Two-electron density-matrix bounds for HON⁺ with N–O at 1.7 Å, (7e, 7o)

The model geometry is Cs, with these bond lengths in Å: N–O 1.17; O–H 1.03. Angle: H–O–N 119°. From there N–O is set to 1.7 Å, the pieces moving rigidly. H is the Coulomb Hamiltonian of 7 electrons in the 7 natural orbitals of a ²A′ CASSCF/cc-pVDZ solution, with 4 inner orbitals (3 a′, 1 a″) kept full. This finite model is defined by its integrals in double precision, and its lower bounds say nothing about the continuum.

Orbitals (Cs labels; main atomic weights):
1 (a′): σ(O–H); O 2p 66%, H 1s 25%
2 (a′): N 2s
3 (a′): σ(N–O); N 2p 54%, O 2p 45%
4 (a′): N 2p
5 (a′): σ*(N–O); O 2p 51%, N 2p 42%
6 (a″): N 2pπ
7 (a′): σ*(O–H); H 1s 62%, O 2p 20%, non-valence 11%

The determinant Φ with occupations |2221000⟩ and unpaired spins up lies at −129.2573 hartree. E is H's lowest doublet eigenvalue, in millihartree (mEh) from there, and −E will be called the correlation energy. How closely does each positivity condition bound E, and what does it forbid?

Energy bounds are rounded outwards (lower ones down, upper ones up). The gaps and percentages that follow come from the printed numbers, and are rounded down where marked ≥.

⟨H⟩ is linear in the one- and two-electron density matrices (the moments), so its minimum under conditions that every state obeys is a lower bound, here certified in interval arithmetic. The minimizing moments are called the optimum. With annihilators a, occupations n = a†a and their total N, ⟨B†B⟩ ≥ 0 for any linear combination B of monomials aa (D), a†a† (Q) or a†a (G). For aaa (T1) or a†aa (T2), the three-electron terms cancel in ⟨B†B + BB†⟩ ≥ 0. With S_z = S = 1/2, the sum rules are ⟨X(N↑ − 4)⟩ = ⟨X(N↓ − 3)⟩ = ⟨XS₊⟩ = 0 for X = 1 or a†a. They fix 6 ↑↑, 12 ↑↓ and 3 ↓↓ electron pairs, and 3, 12 and 6 hole pairs. The 1,107 distinct moments fill blocks of these sizes.
operators | A′ | A″
D, Q, ΔS_z = 0 | 37 | 12
D, Q, ΔS_z = ±1 | 15 | 6
G, ΔS_z = 0 | 74 | 24
G, ΔS_z = ±1 | 37 | 12
T1, ΔS_z = ±1/2 | 96 | 51
T1, ΔS_z = ±3/2 | 20 | 15
T2, ΔS_z = ±1/2 | 330 | 160
T2, ΔS_z = ±3/2 | 96 | 51

H couples Φ by V = 229 mEh to a function with occupations |2201200⟩ that lies Δ = 703 above it, so those two alone reach about Δ/2 − √(V² + Δ²/4) = −68. Full CI (420 ²A′ functions) gives a state Ψ with the leading weights |2221000⟩ 0.877, |2201200⟩ 0.069, |2021020⟩ 0.013, |2211100⟩ 0.012, |0221002⟩ 0.0085, |2111020⟩ 0.0045 and occupations 1.973, 1.961, 1.828, 1.003, 0.168, 0.043, 0.025. Ψ proves E ≤ −127.503 and is numerically exact, so a lower bound's gap to that is its own slack. Among cheaper upper bounds, CISD (99 functions) gives −120.0, CISDT (244 functions) gives −121.3 and CISDTQ (369 functions) gives −127.399, with excitations counted by orbital occupations.

In the ladder, Pauli caps each spin orbital at one electron. An eigenvalue is the least value of a condition's mean square over B with coefficients of norm 1, and the last column has those below −10⁻⁵ of the next two conditions, at each optimum.
conditions | E ≥ | gap | gap over −E | seconds | eigenvalues
D | −4638 | 4510.497 | 3538% | 1.1 | Q −2.5, G −8.9
D+Pauli | −3569 | 3441.497 | 2699% | 1.1 | Q −1.0, G −4.6
DQ | −1301 | 1173.497 | 920% | 1.0 | G −1.8, T1 −0.50
DG | −156.2 | 28.697 | 23% | 1.2 | Q −0.064, T1 −0.066
DQG | −137.08 | 9.577 | 7.5% | 1.5 | T1 −0.0097, T2 −0.016
DQG+T1 | −130.55 | 3.047 | 2.4% | 2.3 | T2 −0.0048
DQG+T2 | −127.719 | 0.216 | 0.17% | 13 | T1 −0.00008
DQG+T1+T2 | −127.705 | 0.202 | 0.16% | 16 | –

D alone lets orbital 1 [σ(O–H)] hold 3.24 electrons, and Pauli closes 24% of the D gap.

The D+Pauli optimum violates Q, for example on orbitals 2 [N 2s] and 4 [N 2p]. For B = a†₂↑a†₄↑, B†B = (1−n₂↑)(1−n₄↑) = 1 − n₂↑ − n₄↑ + n₂↑n₄↑ has the rounded mean 0.000 in Ψ, but −0.856 in that optimum. In all, Q closes 66% of the D+Pauli gap. Imposing this inequality alone gives E ≥ −3482, or 3.8% of the gain from Q. All of Q on these 2 orbitals gives E ≥ −3336, or 10% of that gain.

The DQ optimum violates G, for example on orbitals 4 [N 2p] and 7 [σ*(O–H)]. For B = a†₇↑a₄↓, B†B = n₄↓(1−n₇↑) = n₄↓ − n₄↓n₇↑ has the mean 0.013 in Ψ, but −0.503 in that optimum. In all, G closes 99.2% of the DQ gap. Imposing this inequality alone gains next to nothing. All of G on these 2 orbitals gives E ≥ −1295, or 0.5% of the gain from G.

The DG optimum violates Q, for example on orbitals 2 [N 2s], 3 [σ(N–O)] and 5 [σ*(N–O)]. Take B₁ = a†₅↑a†₅↓, B₂ = a†₃↑a†₃↓ and B₃ = a†₂↑a†₂↓.
rounded mean of | Ψ | DG
B₁†B₁ = (1−n₅↑)(1−n₅↓) = 1 − n₅↑ − n₅↓ + n₅↑n₅↓ | 0.906 | 0.888
B₂†B₂ = (1−n₃↑)(1−n₃↓) = 1 − n₃↑ − n₃↓ + n₃↑n₃↓ | 0.074 | 0.080
B₃†B₃ = (1−n₂↑)(1−n₂↓) = 1 − n₂↑ − n₂↓ + n₂↑n₂↓ | 0.016 | 0.025
B₁†B₂ = a₅↓a₅↑a†₃↑a†₃↓ = a†₃↑a†₃↓a₅↓a₅↑ | −0.252 | −0.255
B₁†B₃ = a₅↓a₅↑a†₂↑a†₂↓ = a†₂↑a†₂↓a₅↓a₅↑ | −0.022 | −0.094
B₂†B₃ = a₃↓a₃↑a†₂↑a†₂↓ = a†₂↑a†₂↓a₃↓a₃↑ | 0.010 | −0.004
For B = B₁ + 2B₂ + 2B₃, the last column gives ⟨B†B⟩ = 0.888 + 4×0.080 + 4×0.025 − 4×0.255 − 4×0.094 − 8×0.004 = −0.120, against 0.250 in Ψ. In all, Q closes 67% of the DG gap. Imposing this 3×3 block alone gives E ≥ −155.5, or 3.7% of the gain from Q. All of Q on these 3 orbitals gives E ≥ −153.6, or 14% of that gain.

The DQG optimum violates T1, for example on orbitals 4 [N 2p] and 6 [N 2pπ]. For B = a₆↑a₄↓a₄↑ (braces are anticommutators), {B†, B} = n₄↑n₄↓n₆↑ + (1−n₄↑)(1−n₄↓)(1−n₆↑) = 1 − n₄↑ − n₄↓ − n₆↑ + n₄↑n₄↓ + n₄↑n₆↑ + n₄↓n₆↑ has the mean 0.001 in Ψ, but −0.005 in that optimum. In all, T1 closes 68% of the DQG gap. Imposing this inequality alone gives E ≥ −137.02, or 0.9% of the gain from T1. All of T1 on these 2 orbitals gives E ≥ −137.02, or 0.9% of that gain.

The DQG optimum violates T2, for example on orbitals 1 [σ(O–H)], 2 [N 2s] and 6 [N 2pπ]. For B = a†₁↓a₆↓a₂↓, {B†, B} = (1−n₁↓)n₂↓n₆↓ + n₁↓(1−n₂↓)(1−n₆↓) = n₁↓ − n₁↓n₂↓ − n₁↓n₆↓ + n₂↓n₆↓ has the mean 0.002 in Ψ, but −0.004 in that optimum. In all, T2 closes 98% of the DQG gap. Imposing this inequality alone gives E ≥ −136.99, or 1.0% of the gain from T2. All of T2 on these 3 orbitals gives E ≥ −136.96, or 1.3% of that gain.

The DQG+T1 optimum violates T2, for example on orbitals 1 [σ(O–H)], 3 [σ(N–O)], 5 [σ*(N–O)] and 7 [σ*(O–H)]. Take B₁ = a†₅↓a₇↑a₃↑ and B₂ = a†₇↓a₇↑a₁↑.
rounded mean of | Ψ | DQG+T1
{B₁†, B₁} = n₃↑(1−n₅↓)n₇↑ + (1−n₃↑)n₅↓(1−n₇↑) = n₅↓ − n₃↑n₅↓ + n₃↑n₇↑ − n₅↓n₇↑ | 0.07991 | 0.07924
{B₂†, B₂} = n₁↑n₇↑(1−n₇↓) + (1−n₁↑)(1−n₇↑)n₇↓ | 0.00074 | 0.00064
{B₁†, B₂} = −[n₇↑ + (1−n₇↑)]a†₃↑a†₇↓a₅↓a₁↑ = −a†₃↑a†₇↓a₅↓a₁↑ | 0.00605 | 0.00748
In the last column the cross term's size exceeds the Cauchy–Schwarz limit √(0.07924×0.00064) = 0.00712. For B = B₁ − 9B₂, ⟨B†B + BB†⟩ = 0.07924 + 81×0.00064 − 18×0.00748 = −0.00356, against 0.03095 in Ψ. In all, T2 closes 93% of the DQG+T1 gap. Imposing this 2×2 block alone gains next to nothing. All of T2 on these 4 orbitals gives E ≥ −130.43, or 4.2% of the gain from T2.

The optima's moments, here and above, are uncertified. In this selection, n with no arrow counts both spins, and S is an orbital's spin.
rounded mean of | Ψ | DQG+T1+T2 | DQG+T1 | DQG | DQ
n₁ | 1.973 | 1.972 | 1.968 | 1.966 | 1.011
n₂ | 1.961 | 1.961 | 1.959 | 1.954 | 1.306
n₃ | 1.828 | 1.827 | 1.820 | 1.804 | 0.996
n₄ | 1.003 | 1.003 | 1.002 | 1.003 | 0.975
n₅ | 0.168 | 0.168 | 0.169 | 0.172 | 0.920
n₆ | 0.043 | 0.043 | 0.056 | 0.071 | 0.795
n₇ | 0.025 | 0.025 | 0.026 | 0.029 | 0.998
a†₅↑a†₅↓a₃↓a₃↑ | −0.252 | −0.252 | −0.251 | −0.249 | −0.116
a†₆↑a†₆↓a₂↓a₂↑ | −0.122 | −0.122 | −0.123 | −0.129 | −0.093
a†₇↑a†₇↓a₁↓a₁↑ | −0.098 | −0.098 | −0.099 | −0.105 | 0.001
S₄·S₅ | −0.007 | −0.007 | −0.008 | −0.012 | 0.031
S₃·S₄ | −0.006 | −0.006 | −0.007 | −0.009 | −0.144

So −127.705 ≤ E ≤ −127.503. CISD provably holds at least 120.0/137.08 ≥ 87.5% of the correlation energy by DQG, and 120.0/127.705 ≥ 93.9% by DQG+T1+T2.